Counting the levels of PN²¹⁺ under −8 at R = 0.5

An electron in ℝ³ has H = −½Δ − 15/r_A − 7/r_B in atomic units, with A and B fixed 0.5 apart. How many states, not counting spin, lie below E = −8?

Intervals for energies are rounded outwards (lower ends down, upper ends up). The percentage comes from the printed numbers.

The united atom, of charge 22, has n < 11/2 there, or 1 + 4 + 9 + 16 + 25 = 55 states. The classical phase space holds 53.7. None of this is a proof.

With ξ = (r_A+r_B)/0.5, η = (r_B−r_A)/0.5 and axial angular momentum ±m, 2r_Ar_B(H + 8) splits into
X = −∂(ξ²−1)∂ + m²/(ξ²−1) + (ξ²−1) − 11ξ and Y = −∂(1−η²)∂ + m²/(1−η²) + (1−η²) − 4η.
Its positive prefactor keeps the number of negative directions, so each pair of eigenvalues with αᵢ + βⱼ < 0 is one level under −8, whose united-atom name has l = j+m and n = i+l+1. On Laguerre and Legendre series X and Y are diagonal plus squares. Dropping all squares gives αᵢ ≥ 2(2i+m+1) − m²/4 − 35.75 and βⱼ ≥ l(l+1) − 4. Keeping the squares among the first N and L coefficients raises these floors, and setting the other coefficients to zero gives ceilings. That brackets the number of levels at each m:
N | L | m=0 | m=1 | m=2 | m=3 | m=4 | m≥5 | states | time
0 | 0 | 0–41 | 0–29 | 0–20 | 0–11 | 0–5 | 0–1 | 0–173 | 1 ms
2 | 3 | 6–37 | 5–26 | 4–16 | 2–7 | 1–2 | 0 | 30–139 | 10 ms
3 | 5 | 12–32 | 8–20 | 5–12 | 3–5 | 1 | 0 | 46–108 | 20 ms
4 | 7 | 14–28 | 9–17 | 6–10 | 3–4 | 1 | 0 | 52–92 | 20 ms
5 | 9 | 14–24 | 10–15 | 6–8 | 3 | 1 | 0 | 54–78 | 30 ms
6 | 12 | 14–20 | 10–13 | 6–7 | 3 | 1 | 0 | 54–68 | 30 ms
8 | 16 | 14–15 | 10 | 6 | 3 | 1 | 0 | 54–55 | 40 ms
12 | 22 | 14 | 10 | 6 | 3 | 1 | 0 | 54 | 60 ms

Here are the eigenvalues, each certified to a unit in its last place, and the last β with which each α has a negative sum. All of them grow with m, so the first empty m ends the list.
m = 0: α = −25.9, −17.3, −11.2, −5.7, 2.0, …; β = −1.2, 3.2, 6.9, 12.7, 20.6, 30.6, …. −25.9 pairs up to 20.6 (1sσ to 5gσ); −17.3 pairs up to 12.7 (2sσ to 5fσ); −11.2 pairs up to 6.9 (3sσ to 5dσ); −5.7 pairs up to 3.2 (4sσ, 5pσ).
m = 1: α = −25.8, −17.1, −9.9, −2.7, 6.1, …; β = 2.0, 6.8, 12.7, 20.6, 30.6, …. −25.8 pairs up to 20.6 (2pπ to 5gπ); −17.1 pairs up to 12.7 (3pπ to 5fπ); −9.9 pairs up to 6.8 (4pπ, 5dπ); −2.7 pairs up to 2.0 (5pπ).
m = 2: α = −25.6, −16.5, −8.4, 0.1, …; β = 6.5, 12.7, 20.6, 30.6, …. −25.6 pairs up to 20.6 (3dδ to 5gδ); −16.5 pairs up to 12.7 (4dδ, 5fδ); −8.4 pairs up to 6.5 (5dδ).
m = 3: α = −25.4, −15.8, −6.8, …; β = 12.7, 20.7, 30.7, …. −25.4 pairs up to 20.7 (4fφ, 5gφ); −15.8 pairs up to 12.7 (5fφ).
m = 4: α = −25.0, −14.9, …; β = 20.8, 30.7, …. −25.0 pairs up to 20.8 (5gγ).
m = 5: α = −24.5, …; β = 30.8, …. No sum is negative.
That makes exactly 14 + 2×(10 + 6 + 3 + 1) = 54 states.

Compared with the united atom, 5sσ has risen above −8. The last level in is 5pπ, in [−8.25, −8.24], and the first out is 5sσ, in [−7.75, −7.74]. Phase space was 0.56% too low.

At R = 1, X's last terms become 4(ξ²−1) − 22ξ, and Y's 4(1−η²) − 8η.
m = 0: α = −29.32, −21.99, −14.78, −4.67, 7.86, …; β = −3.12, 5.12, 9.40, 14.63, 22.39, 32.26, …. −29.32 pairs up to 22.39 (1sσ to 5gσ); −21.99 pairs up to 14.63 (2sσ to 5fσ); −14.78 pairs up to 14.63 (3sσ to 6fσ); −4.67 pairs up to −3.12 (4sσ).
m = 1: α = −29.0, −20.2, −10.7, 0.8, …; β = 2.0, 8.9, 14.7, 22.4, 32.3, …. −29.0 pairs up to 22.4 (2pπ to 5gπ); −20.2 pairs up to 14.7 (3pπ to 5fπ); −10.7 pairs up to 8.9 (4pπ, 5dπ).
m = 2: α = −28.1, −17.9, −6.8, …; β = 7.7, 14.8, 22.6, 32.4, …. −28.1 pairs up to 22.6 (3dδ to 5gδ); −17.9 pairs up to 14.8 (4dδ, 5fδ).
m = 3: α = −27.0, −15.5, −3.0, …; β = 14.5, 22.8, 32.6, …. −27.0 pairs up to 22.8 (4fφ, 5gφ); −15.5 pairs up to 14.5 (5fφ).
m = 4: α = −25.5, −12.9, …; β = 23.0, 32.9, …. −25.5 pairs up to 23.0 (5gγ).
m = 5: α = −23.9, …; β = 33.2, …. No sum is negative.
That makes exactly 14 + 2×(9 + 5 + 3 + 1) = 50 states. From R = 0.5, the list gains 6fσ but loses 5dδ, 5pπ and 5pσ.

At R = 2, X's last terms become 16(ξ²−1) − 44ξ, and Y's 16(1−η²) − 16η.
m = 0: α = −42.73, −32.80, −18.15, −0.03, 20.95, …; β = −7.06, 9.06, 19.03, 22.05, 29.67, 39.13, 50.83, …. −42.73 pairs up to 39.13 (1sσ to 6hσ); −32.80 pairs up to 29.67 (2sσ to 6gσ); −18.15 pairs up to 9.06 (3sσ, 4pσ); −0.03 pairs up to −7.06 (4sσ).
m = 1: α = −39.7, −26.6, −10.0, 9.7, …; β = 2.0, 16.0, 23.5, 29.8, 39.3, 51.0, …. −39.7 pairs up to 39.3 (2pπ to 6hπ); −26.6 pairs up to 23.5 (3pπ to 5fπ); −10.0 pairs up to 2.0 (4pπ).
m = 2: α = −35.9, −20.5, −2.0, …; β = 11.3, 23.2, 30.8, 39.9, …. −35.9 pairs up to 30.8 (3dδ to 5gδ); −20.5 pairs up to 11.3 (4dδ).
m = 3: α = −31.67, −14.22, …; β = 20.86, 31.57, 40.81, …. −31.67 pairs up to 31.57 (4fφ, 5gφ).
m = 4: α = −27.1, …; β = 31.1, …. No sum is negative.
That makes exactly 14 + 2×(9 + 4 + 2) = 44 states. From R = 0.5, the list gains 6hπ, 6hσ and 6gσ but loses 5gγ, 5fφ, 5fδ, 5dδ, 5dπ, 5dσ, 5pπ and 5pσ.